Searching for the best lower bound from a fixed number of operators: 8 electrons in 6 orbitals of formaldehyde oxide with its H4–C–O2–O3 dihedral at 0°

Formaldehyde oxide (CH₂O₂, SMILES C=[O+][O-], with its heavy atoms numbered from the left), with its H4–C–O2–O3 dihedral at 0°. Bond lengths in Å: C–O2 1.25; C–H5 1.08. We keep 8 electrons in 6 atom-centred combinations of RHF/6-31G orbitals, and freeze the other 16. They are 1 = sp(C→H5), 2 = s(H5), 3 = p(C), 4 = p(O2), 5 = p(O3), 6 = p′(O3).

Let a_p and b_p remove an up and a down electron from orbital p, and E_pq = a_p†a_q + b_p†b_q. Then H = Σ h_pq E_pq + ½ Σ (pq|rs) (E_pq E_rs − δ_qr E_ps) is defined by these rounded integrals, with h_pq = h_qp and (pq|rs) = (qp|rs) = (rs|pq). Any others are set to zero. That can drop small repulsion integrals, apart from their mean field, which we add to h. With that and the rounding, this H is only a model of the active space. Energies are in millihartree.
h11 = −2872, h22 = −2205, h33 = −2704, h44 = −3273, h55 = −3527, h66 = −3526, h12 = −414, h15 = 14, h25 = 2, h34 = −118, h36 = −20, h46 = −95
(11|11) = 822, (11|22) = 503, (11|33) = 621, (11|44) = 347, (11|55) = 217, (11|66) = 212, (22|22) = 822, (22|33) = 379, (22|44) = 250, (22|55) = 162, (22|66) = 161, (33|33) = 621, (33|44) = 358, (33|55) = 227, (33|66) = 223, (44|44) = 848, (44|55) = 358, (44|66) = 363, (55|55) = 780, (55|66) = 705, (66|66) = 788
(12|12) = 14, (13|13) = 73, (23|23) = 4, (34|34) = 4, (46|46) = 3, (56|56) = 39
(11|12) = 5, (11|15) = 10, (11|34) = −9, (11|36) = 5, (11|46) = −4, (22|12) = 26, (22|15) = 5, (22|34) = −3, (22|46) = −2, (33|12) = −9, (33|15) = 5, (33|34) = −4, (33|36) = 5, (33|46) = −3, (44|12) = −8, (44|34) = −17, (44|36) = 4, (44|46) = −13, (55|12) = −6, (55|25) = −5, (55|34) = −3, (55|36) = 4, (55|46) = −4, (66|12) = −5, (66|25) = −5, (66|34) = −3, (66|36) = 4, (66|46) = −5
(13|14) = −4, (13|23) = 4, (13|35) = −2

E₀ is the lowest energy of this finite-basis H for 8 electrons with total spin 0. ⟨H⟩ is linear in the moments γ_pq = ⟨E_pq⟩ and Γ(pq|rs) = ⟨E_pq E_rs⟩ − δ_qr γ_ps, the spin-free one- and two-electron reduced density matrices (RDMs). As H is real, we can take the state to be real, with γ_pq = γ_qp and Γ(pq|rs) = Γ(rs|pq) = Γ(qp|sr). Minimizing ⟨H⟩ over all values of the moments that meet a chosen set of necessary conditions is a semidefinite program, and gives a lower bound (the variational 2-RDM method, or bootstrap).

Our operators are the excitations E_pq, the triplet excitations M_pq = √6 b_p†a_q, the singlet pairs S_pq = b_q a_p + b_p a_q, the triplet pairs T_pq = √6 a_q a_p, the hole pairs S† and T†, and c_p = √2 a_p and c†. The square roots only clear fractions. Averaging a state over all directions of its spin leaves γ and Γ unchanged, so we always do so, for trial states too. Then γ and Γ determine the averages of our operators' products. Normal ordering gives
⟨E_pq†E_rs⟩ = δ_pr γ_qs + Γ(qp|rs)
⟨M_pq†M_rs⟩ = 3δ_pr γ_qs − Γ(qp|rs) − 2Γ(qs|rp)
⟨S_pq†S_rs⟩ = Γ(pr|qs) + Γ(ps|qr)
⟨T_pq†T_rs⟩ = Γ(pr|qs) − Γ(ps|qr)
For holes, add 2δ_pq w_rs + 2δ_rs w_pq − δ_ps w_rq − δ_rq w_ps to each Γ(pq|rs), where w = δ − γ.

The N-representability conditions that we impose are:
- Sum rules, two for the number of electrons and one for the total spin: Σ γ_pp = 8, Σ_r Γ(pq|rr) = 7γ_pq and Σ_r Γ(pr|rq) = −2γ_pq.
- Box bounds: 0 ≤ γ_pp ≤ 2, 0 ≤ Γ(pp|qq) ≤ 4, and any other γ is within ±1 and Γ within ±2.
- ⟨A†A⟩ ≥ 0 for each single operator A above.
- The square O†O has ⟨O†O⟩ ≥ 0 for every real combination O of the operators in a chosen basis, so that their moment matrix ⟨A†B⟩ is positive semidefinite. It has a block for each type of operator, and the constant 1 counts as type E. Complete blocks give the P (S, T), Q (S†, T†) and G (E, M) conditions.

This H is small enough to diagonalize, so we do that first. To make a trial state, we take the main kets of the exact lowest state, and optimize and round their amplitudes. This trial state, which we don't normalize, gives an upper bound. In its kets, pq creates the singlet pair a_p†b_q† + a_q†b_p†, and pp creates a_p†b_p†.
ψ = 100|12 34 55 66⟩ + 97|11 34 55 66⟩ + 94|11 44 55 66⟩ + 86|12 44 55 66⟩ + 67|22 34 55 66⟩ − 62|12 36 44 55⟩ − 58|11 36 44 55⟩ + 55|22 44 55 66⟩ − 43|22 36 44 55⟩ + 36|12 33 55 66⟩ + 34|11 33 55 66⟩ + 27|22 33 55 66⟩ + 25|12 33 46 55⟩ + 23|11 33 46 55⟩ + 20|22 33 46 55⟩ + 7|13 24 55 66⟩ + 6|11 25 44 66⟩ + 6|11 33 44 55⟩ + 6|12 33 44 55⟩ − 6|33 44 55 66⟩ + 5|11 25 34 66⟩ − 5|13 26 44 55⟩ + 5|22 33 44 55⟩ − 4|15 22 34 66⟩ − 4|15 22 44 66⟩ − 2|11 25 36 44⟩ + 2|15 22 36 44⟩
Its energy is U ≈ −15597.359, and its correlation energy, counted from the determinant of its most occupied natural orbitals, is 60. The orbitals hold 1.16, 0.85, 0.86, 1.37, 2.00 and 1.77 electrons, each rounded separately. By the gap we mean U minus the lower bound, and by a gain or loss a rise or fall of the lower bound. We also solve with complete blocks beforehand, and use that bound and E₀ to judge our progress and decide when to stop.

We start with these operators in the basis:
Complete blocks: S†
The bound is then −16003.

We may add 13 operators, and want the smallest gap. We first choose them greedily. At each step we look for single operators or small groups that would rule out the current minimizer, and shortlist them, mainly by cheap estimates that use ψ. We try each candidate by solving again, and keep the one that raises the bound most per operator. Those that we show or work through are picked afterwards: the winner, and a sample that favours large gains and violations. Choices are made before rounding, and ties or very near ties are broken arbitrarily. Gains, losses and computed bounds follow from the rounded gaps, so a very small gain or loss shows as zero. Moments, matrix entries, weights and other diagnostics are each rounded from unrounded values, so they can disagree in the last digits, or show as zero when small. Numbers are computed in floating point unless they are called proved. Proved bounds are rounded outwards, and the windows between them come from the printed numbers, as do percentages. By the minimizer we mean the optimal moments, taken near their analytic centre if they aren't unique.

In tables, O combines the new operators, and perhaps some already in the basis, so that its square has a negative average at the minimizer.

Steps 1 to 3, showing only what we keep:
step | gap | add | O | ⟨O†O⟩ | in ψ | gain
1 | 406 | E21, E22 | E21 − E22 | −1.9 | 0.11 | 155
2 | 251.3 | E15 | E15 + 0.9 E22 | −1.6 | 1.7 | 19.6
3 | 231.7 | E33 | E33 + 0.8 E15 − 0.6 E21 | −3.0 | 1.1 | 33.2

The dual solution is a certificate: it writes ⟨H⟩ as the bound plus nonnegative terms, such as weighted squares. A term's slack is its value in ψ, so the slacks add up to the gap and show where the bound, or ψ, falls short. In a tight certificate, an operator's square can therefore have a large weight only if the operator nearly annihilates ψ. A certificate's split into squares isn't unique, so squares that we quote in different places can come from different splits.

Step 4. The gap is 198.5. We try 21 candidates, and show 10.
Slack in each block or other part of the certificate, leaving out any that rounds to zero: box bounds 59, single operators 42, E 24, S† 74.
Terms with most slack, taking at most one from each block: the square of S11† + 0.63 S12† + 0.6 S22† + 0.48 S44† + … with weight 37 has 31; the square of E32 with weight 54 has 28; the square of E21 − 0.64 E33 − 0.44 E22 − 0.3 E15 with weight 37 has 20.
(a) The minimizer has Γ(22|46) = −1.85 (0.33 in ψ; coefficient −4 in ⟨H⟩, counting every term with this moment) and Γ(24|62) = 2 (−0.14 in ψ; coefficient 0 in ⟨H⟩). For A = T26† and B = T24†,
⟨A†A⟩ = 6 − 3γ22 − 3γ66 + Γ(22|66) − Γ(26|62) = 0
⟨A†B⟩ = −3γ46 + Γ(22|46) − Γ(24|62) = −5.31, ⟨B†B⟩ = 6 − 3γ22 − 3γ44 + Γ(22|44) − Γ(24|42) = 0.83
So O = A + 0.9B has ⟨O†O⟩ = −8.9, against 0.11 in ψ.
Adding T24† and T26† gains 5.9.
(b) The minimizer has Γ(25|66) = 2 (0.09 in ψ; coefficient −10 in ⟨H⟩) and Γ(26|65) = −1.91 (−0.05 in ψ; coefficient 0 in ⟨H⟩). For A = T26† and B = T56†,
⟨A†A⟩ = 6 − 3γ22 − 3γ66 + Γ(22|66) − Γ(26|62) = 0
⟨A†B⟩ = −3γ25 + Γ(25|66) − Γ(26|65) = 3.62, ⟨B†B⟩ = 6 − 3γ55 − 3γ66 + Γ(55|66) − Γ(56|65) = 0
So O = A − B has ⟨O†O⟩ = −7.2, against 0.43 in ψ.
Adding T26† and T56† gains 17.7.
(c) The minimizer has Γ(22|36) = 1.84 (−0.38 in ψ; coefficient 0 in ⟨H⟩). For A = E22, B = E36 and C = E33,
⟨A†A⟩ = γ22 + Γ(22|22) = 1.27
⟨A†B⟩ = Γ(22|36) = 1.84, ⟨B†B⟩ = γ66 + Γ(36|63) = 1.14
⟨A†C⟩ = Γ(22|33) = 1.40, ⟨B†C⟩ = γ36 + Γ(33|36) = −0.61, ⟨C†C⟩ = γ33 + Γ(33|33) = 1.66
So O = A − 0.9B − 0.7C has ⟨O†O⟩ = −3.0, against 1.6 in ψ.
Adding E36 gains 15.7.
Gains from other candidates: E46 → 2.1; E63 → 13.6; E64 → 2.4; E66 → 2.8; M26 and M56 → 17.6; S11, S12 and S33 → 29.7; T23† and T26† → 20.2.
We keep E36, which moves an electron from p′(O3) to p(C).

If a square averages to −v at the minimizer, forcing it up to zero should raise the bound by about kv²/2, where k is its stiffness. A new operator often gains more than that, since it allows other squares too. One extra solve gives the stiffness of every square: 1/k = gᵀ(∇²Φ)⁻¹g, where g is the gradient of that average with respect to the independent moments, and Φ = −μ Σ log det is the interior-point solver's barrier, summed over the blocks and scalar inequalities, at the central path's point with μ = gap/200. These estimates can be a poor guide, so we leave them out at steps where box bounds account for much of the gap.

Step 5. The gap is 182.8. We try 19 candidates, and show 10.
(a) The minimizer has Γ(13|23) = 0.56 (−0.01 in ψ; coefficient 8 in ⟨H⟩), Γ(13|13) = −0.35 (−0.01 in ψ; coefficient 73 in ⟨H⟩), Γ(11|11) = 0.28 (0.59 in ψ), Γ(11|12) = 0.59, Γ(11|22) = 0.60, Γ(12|21) = 0.60 and Γ(33|33) = 0.63. For O = S11 − 0.9 S12 + 0.7 S33,
⟨O†O⟩ = 2Γ(11|11) + 0.81[Γ(11|22) + Γ(12|21)] + 0.98Γ(33|33) − 3.6Γ(11|12) + 2.8Γ(13|13) − 2.52Γ(13|23) = 0.56 + 0.97 + 0.62 − 2.12 − 0.98 − 1.41 = −2.36, against 0.16 in ψ.
Adding S11, S12 and S33 would give the enlarged matrix the lowest eigenvalue −1.0, whose eigenvector's square has stiffness 140, which suggests a gain of 70. They gain 30.0.
(b) The minimizer has Γ(25|66) = 2 (0.09 in ψ; coefficient −10 in ⟨H⟩), γ66 = 1.68, Γ(22|66) = 1.34, Γ(26|62) = −0.53, Γ(26|65) = −1.91, Γ(55|66) = 3.35 and Γ(56|65) = −1.67. For O = M56 + 0.5 M26,
⟨O†O⟩ = [3γ66 − 2Γ(55|66) − Γ(56|65)] + 0.25[3γ66 − 2Γ(22|66) − Γ(26|62)] − [2Γ(25|66) + Γ(26|65)] = 0.01 + 0.72 − 2.09 = −1.36, against 0.64 in ψ.
Adding M26 and M56 would give eigenvalue −1.1 and stiffness 89, so we expect 54. They gain 17.5.
(c) The minimizer has γ22 = 0.94, γ25 = 0.10 and γ55 = 1.99. For O = E62 + E65,
⟨O†O⟩ = [γ22 + Γ(26|62)] + [γ55 + Γ(56|65)] + 2[γ25 + Γ(26|65)] = 0.41 + 0.32 − 3.62 = −2.89, against 0.33 in ψ.
Adding E62 and E65 would give eigenvalue −1.4 and stiffness 46, so we expect 45. They gain 13.9, though neither helps alone.
Gains from other candidates: E12 → 1.4; E34 → 0.0; E46 → 1.9; E51 → 5.0; E64 → 2.7; T24† and T26† → 6.0; T26† and T56† → 17.6.
We keep S11, S12 and S33. The operator S11 − 1.2 S12 takes an electron from the antibonding combination of sp(C→H5) and s(H5), φ1 − 1.2φ2 (where φ_p is orbital p), which holds only 0.020 electrons. So its square averages to only 0.046 in ψ, against 1.2 for S11 alone. The new certificate has S11 in the square of S11 − 0.84 S12 + 0.28 S33, with weight 29, and its cross terms with S11 supply 32 of the coefficient 73 of Γ(13|13) in ⟨H⟩.

Step 6. The gap is 152.8. We try 27 candidates, and show 10.
The off-diagonal moments that lower the minimizer's energy most, relative to ψ, are Γ(11|34) = 2 (0.86 in ψ; coefficient −18 in ⟨H⟩), Γ(25|66) = 2 (0.09 in ψ; coefficient −10 in ⟨H⟩), Γ(11|36) = −2 (−0.51 in ψ; coefficient 10 in ⟨H⟩) and γ46 = 0.45 (0.38 in ψ; coefficient −190 in ⟨H⟩).
The minimizer has Γ(22|46) = −1.86 (0.33 in ψ; coefficient −4 in ⟨H⟩), γ22 = 0.90, γ66 = 1.69, Γ(22|22) = 0.22 and Γ(46|64) = −1.00. For O = E46 + 0.9 E22,
⟨O†O⟩ = [γ66 + Γ(46|64)] + 0.81[γ22 + Γ(22|22)] + 1.8Γ(22|46) = 0.69 + 0.91 − 3.35 = −1.75, against 2.2 in ψ.
Adding E46 gains 2.0. The new minimizer satisfies this square mainly by moving Γ(22|46) from −1.86 to −0.87.
Other candidates:
add | O | ⟨O†O⟩ | in ψ | gain
1 | E15 − E36 + 0.6 E22 − 0.8 | −0.41 | 2.1 | 4.0
E11 | E36 + 0.9 E11 | −1.2 | 1.8 | 6.5
E62, E65 | E62 + E65 | −2.9 | 0.33 | 14.0
M26, M56 | M56 + 0.5 M26 | −1.3 | 0.64 | 17.3
M52, M66 | M52 − 0.8 M66 | −2.3 | 0.45 | 15.8
S13, S23 | S13 − 0.9 S23 | −0.84 | 0.019 | 35.8
S22 | S22 − 0.6 S12 | −0.12 | 0.013 | 8.1
T24†, T26† | T26† + 0.9 T24† | −8.7 | 0.11 | 5.8
T26†, T56† | T26† − T56† | −7.2 | 0.43 | 17.5
We keep S13 and S23. The operator S13 − 1.2 S23 takes an electron from the antibonding combination of sp(C→H5) and s(H5), φ1 − 1.2φ2, which holds only 0.020 electrons. So its square averages to only 0.029 in ψ, against 0.44 for S13 alone. The new certificate has S13 in the square of S13 − 0.93 S23, with weight 64.

Step 7. The gap is 117.0. We try 30 candidates, and show 10.
Terms with most slack: the square of E33 − 0.6 E22 − 0.32 E21 + 0.17 E15 + … with weight 47 has 32; 10(2 − Γ(25|66)) has 19; the square of S24† − 0.95 S13† + 0.73 S23† − 0.61 S14† + … with weight 37 has 13.
The minimizer has Γ(25|66) = 2 (0.09 in ψ; coefficient −10 in ⟨H⟩) and Γ(26|65) = −1.91 (−0.05 in ψ; coefficient 0 in ⟨H⟩). For A = T26† and B = T56†,
⟨A†A⟩ = 6 − 3γ22 − 3γ66 + Γ(22|66) − Γ(26|62) = 0
⟨A†B⟩ = −3γ25 + Γ(25|66) − Γ(26|65) = 3.61, ⟨B†B⟩ = 6 − 3γ55 − 3γ66 + Γ(55|66) − Γ(56|65) = 0
So O = A − B has ⟨O†O⟩ = −7.2, against 0.43 in ψ.
Adding T26† and T56† gains 17.5.
Other candidates:
add | O | ⟨O†O⟩ | in ψ | gain
E12 | E33 − 0.6 E12 − 0.5 E21 | −0.76 | 0.34 | 11.0
E55 | E36 + 0.9 E33 − 0.8 E15 − 0.4 E55 | −0.21 | 1.7 | 3.7
E62, E65 | E62 + E65 | −3.0 | 0.33 | 14.3
E64 | E64 + 0.8 E22 | −1.9 | 1.5 | 3.9
M26, M56 | M56 + 0.5 M26 | −1.3 | 0.64 | 17.2
S22 | S22 − 0.6 S12 | −0.24 | 0.013 | 12.0
S24 | S13 − 0.7 S23 − 0.4 S24 | −0.11 | 0.056 | 7.5
S34 | S11 − 0.9 S12 + 0.7 S33 − 0.5 S34 | −0.13 | 0.089 | 0.3
T24†, T26† | T26† + 0.9 T24† | −8.2 | 0.11 | 5.8
We keep S22, which takes a singlet pair from s(H5). The operator S22 − 0.9 S12 takes an electron from the antibonding combination of s(H5) and sp(C→H5), φ2 − 0.9φ1, which holds only 0.02 electrons. So its square averages to only 0.051 in ψ, against 0.55 for S22 alone. The new certificate has S22 in the square of S22 − 0.57 S12 − 0.08 S11 + …, with weight 95.

Steps 8 and 9, showing only what we keep:
step | gap | add | O | ⟨O†O⟩ | in ψ | gain
8 | 105.0 | E12 | E33 − 0.9 E12 + 0.8 E15 | −1.0 | 1.2 | 10.9
9 | 94.1 | E44 | E44 − 0.8 E12 − 0.7 E21 | −1.6 | 0.39 | 14.3

With 13 operators added, the bound is −15677.2 and the gap is 79.8.

Later choices can make earlier ones redundant, so we next try swaps. We take out each of the added operators in turn, try up to 20 likely others in its place, and list the best of them. For up to seven rounds we make the best swap, unless it gains very little. After the first round, a table may show only the best swap and a random sample of the others.

Swap 1. The gap is 79.8.
Off the diagonal, the energy is lowered most by Γ(11|34) = 2 (0.86 in ψ; coefficient −18 in ⟨H⟩), Γ(25|66) = 2 (0.09 in ψ; coefficient −10 in ⟨H⟩) and Γ(11|36) = −2 (−0.51 in ψ; coefficient 10 in ⟨H⟩).
take out | gap without it | put in | gap then
E12 | 102.5 | E46 | 95.6
E15 | 115.7 | E51 | 70.6
E21 | 103.6 | E52 | 77.4
E22 | 156.6 | E52 | 123.4
E33 | 171.4 | 1 | 145.7
E36 | 93.2 | E52 | 72.6
E44 | 94.1 | E11 | 83.7
S11 | 135.2 | E11 | 81.7
S12 | 140.6 | E11 | 96.8
S13 | 130.5 | E11 | 103.9
S22 | 85.7 | E52 | 64.6
S23 | 130.5 | E11 | 103.9
S33 | 103.1 | S34 | 82.7
Without S22, the minimizer has Γ(25|33) = −1.31 (0.04 in ψ; coefficient 0 in ⟨H⟩), γ22 = 0.86, γ33 = 0.90, Γ(25|52) = −0.86 and Γ(33|33) = 0.15. For O = E52 + 0.7 E33,
⟨O†O⟩ = [γ22 + Γ(25|52)] + 0.49[γ33 + Γ(33|33)] + 1.4Γ(25|33) = 0.00 + 0.51 − 1.83 = −1.32, against 0.54 in ψ.
We swap S22 for E52.

Swap 2. The gap is 64.6.
Terms with most slack: the square of S24† + 0.86 S23† − 0.73 S14† − 0.56 S13† + … with weight 39 has 11; the square of E33 − 0.92 E22 − 0.57 E12 + 0.27 E15 + … with weight 35 has 9.
take out | gap without it | put in | gap then
E12 | 114.3 | E66 | 90.4
E15 | 103.5 | E51 | 62.2
E21 | 156.0 | S22 | 77.4
S11 | 118.9 | E11 | 77.7
S23 | 122.0 | E11 | 83.4
S33 | 86.7 | S34 | 67.2
Without E15, the minimizer has Γ(15|33) = −2 (−0.03 in ψ; coefficient 10 in ⟨H⟩), γ11 = 1.14, γ33 = 0.89, Γ(15|51) = −1.14 and Γ(33|33) = 0.14. For O = E51 + 0.8 E33,
⟨O†O⟩ = [γ11 + Γ(15|51)] + 0.64[γ33 + Γ(33|33)] + 1.6Γ(15|33) = 0.00 + 0.66 − 3.20 = −2.54, against 0.60 in ψ.
We swap E15 for E51.

Swap 3. The gap is 62.2.
Slack by part: box bounds 17, single operators 1, E 16, S 2, S† 26.
take out | gap without it | put in | gap then
E12 | 98.2 | E66 | 80.0
E21 | 164.5 | S22 | 84.4
E33 | 183.1 | E66 | 139.3
E36 | 75.6 | 1 | 61.2
S23 | 120.1 | E11 | 77.8
S33 | 83.9 | S34 | 64.7
Without E36, the minimizer has γ15 = −0.17 (−0.04 in ψ; coefficient 28 in ⟨H⟩), Γ(15|44) = 0.10 (−0.06 in ψ; coefficient 0 in ⟨H⟩), γ11 = 1.14, γ44 = 1.37, Γ(15|51) = −1.11 and Γ(44|44) = 0.78. For O = E51 − 0.5 E44 + 0.7,
⟨O†O⟩ = [γ11 + Γ(15|51)] + 0.25[γ44 + Γ(44|44)] + 0.49 − Γ(15|44) + 1.4γ15 − 0.7γ44 = 0.03 + 0.54 + 0.49 − 0.10 − 0.24 − 0.96 = −0.24, against 0.081 in ψ.
We swap E36 for the constant.

Swap 4. The gap is 61.2.
take out | gap without it | put in | gap then
1 | 75.6 | E36 | 62.2
E12 | 100.3 | E36 | 82.2
E21 | 167.0 | S22 | 101.7
E22 | 204.3 | S22 | 113.0
E33 | 160.0 | E66 | 65.1
E44 | 92.9 | E66 | 62.4
E51 | 106.7 | E15 | 68.7
E52 | 80.4 | E63 | 64.0
S11 | 115.8 | E11 | 76.9
S12 | 115.8 | E11 | 80.2
S13 | 103.0 | E11 | 77.2
S23 | 103.0 | E11 | 77.2
S33 | 82.8 | S34 | 63.7
These swaps would gain very little, if anything, so we stop.

A greedy search favours the blocks that it has already opened. So for each block that lacks more than 6 operators at the start, we also try filling it first, and using the others only once it stops gaining. In both stages we undo any last steps that gain little per operator. These are the operators picked, with the gap after each:
Block E first: E21 and E22 → 251.3; E15 → 231.7; E33 → 198.5; E36 → 182.8; E62 and E65 → 168.9; E11 and E64 → 158.9; the constant → 114.2; E12 → 95.6; E44 → 80.9; E63 → 70.1.
Block M first: M41 and M42 → 351; M23 and M26 → 322; M13 → 299.4; M53 → 274.8; M56 → 259.0; M31, M61 and M62 → 224.6; M32 → 206.9; M51 and M52 → 147.5.
Block S first: S12 and S22 → 254.3; S11 → 236.1; S33 → 208.1; S13 and S23 → 198.2; S14 and S24 → 188.9; E33 and E51 → 161.7; E22 → 121.8; E12 → 97.9; E36 → 80.3.
Block T first: T12 and T25 → 391; T13, T14, T16 and T23 → 363; T24 and T26 → 342; T35 → 337; T56 → 331; S12 and S22 → 154.2; S33 → 139.0.
Block T† first: T13† and T35† → 379; T16†, T26† and T56† → 352; T23† → 338; T12† and T25† → 320; T15† → 313; T24† → 308; T14† → 292.8; T45† → 287.9.
We also try a beam search, with a tighter shortlist. It extends each basis by only its most promising candidates, and keeps the best four such bases of each size, counting those with equal gaps as one. It picks these, with the gap after each: E21 and E22 → 251.3; E51 → 232.0; E33 → 197.8; E12 → 183.2; E11 → 149.0; E44 → 134.5; E52 → 115.2; the constant → 98.0; E63 → 78.7; E46 → 68.8; E34 and E43 → 41.1.

We can also work downwards, by completing blocks and then repeatedly dropping the new operators that the certificate needs least, until few enough are left:
blocks completed | new operators | gap with them all | left after pruning | gap
E | 37 | 7.08 | 1, E11, E12, E13, E21, E22, E25, E31, E32, E33, E34, E43, E44 | 91.7
M | 36 | 27.65 | M11, M12, M14, M24, M31, M32, M33, M41, M42, M51, M52, M61, M62 | 97.8
all | 136 | 2.433 | 1, E11, E12, E13, E21, E22, E31, E32, E33, E42, E43, E51, E52 | 87.0
We also try completing block S, block T or block T†, but even that doesn't beat the greedy choice, so we don't prune them.

The best choice that we kept is the constant, E11, E12, E21, E22, E33, E34, E43, E44, E46, E51, E52 and E63, with a gap of 41.1 against the greedy 79.8. It has 5 operators in common with the greedy choice.

Completing every block, which gives all of P, Q and G, would leave a gap of 2.433. Adding the T1 and T2 conditions as well, ⟨O†O + OO†⟩ ≥ 0 for every cubic O, would leave 0.349.

The sum-of-squares certificate for the conditions that we chose, rounded to rational numbers and verified in exact arithmetic, proves E₀ ≥ −15638.5. These are some of its main squares:
weight | operator | slack
362 | E22 + 0.47 E12 − 0.34 E21 − 0.9 + … | 1.1
167 | E11 + 0.52 E33 − 0.48 E12 − 1.12 + … | 1.6
124 | S12† + 0.71 S11† + 0.53 S22† − 0.08 S15† + … | 0.2
119 | S24† + 0.62 S14† + 0.15 S23† − 0.15 S16† | 1.3
119 | S13† + 0.66 S23† + 0.13 S14† − 0.08 S35† + … | 1.3
100 | E44 − 0.59 E43 − 0.44 E33 − 0.62 + … | 2.4
The operator E22 − 0.9 E21 takes an electron from the antibonding combination of s(H5) and sp(C→H5), φ2 − 0.9φ1, which holds only 0.02 electrons. So its square averages to only 0.059 in ψ, against 1.1 for E22 alone.

With the trial state, we have proved −15638.5 ≤ E₀ ≤ −15597.3, a window of 41.2, or 69% of ψ's correlation energy. Our earlier diagonalization gave E₀ ≈ −15597.7, so the lower bound is off by 40.8 and the upper by 0.4.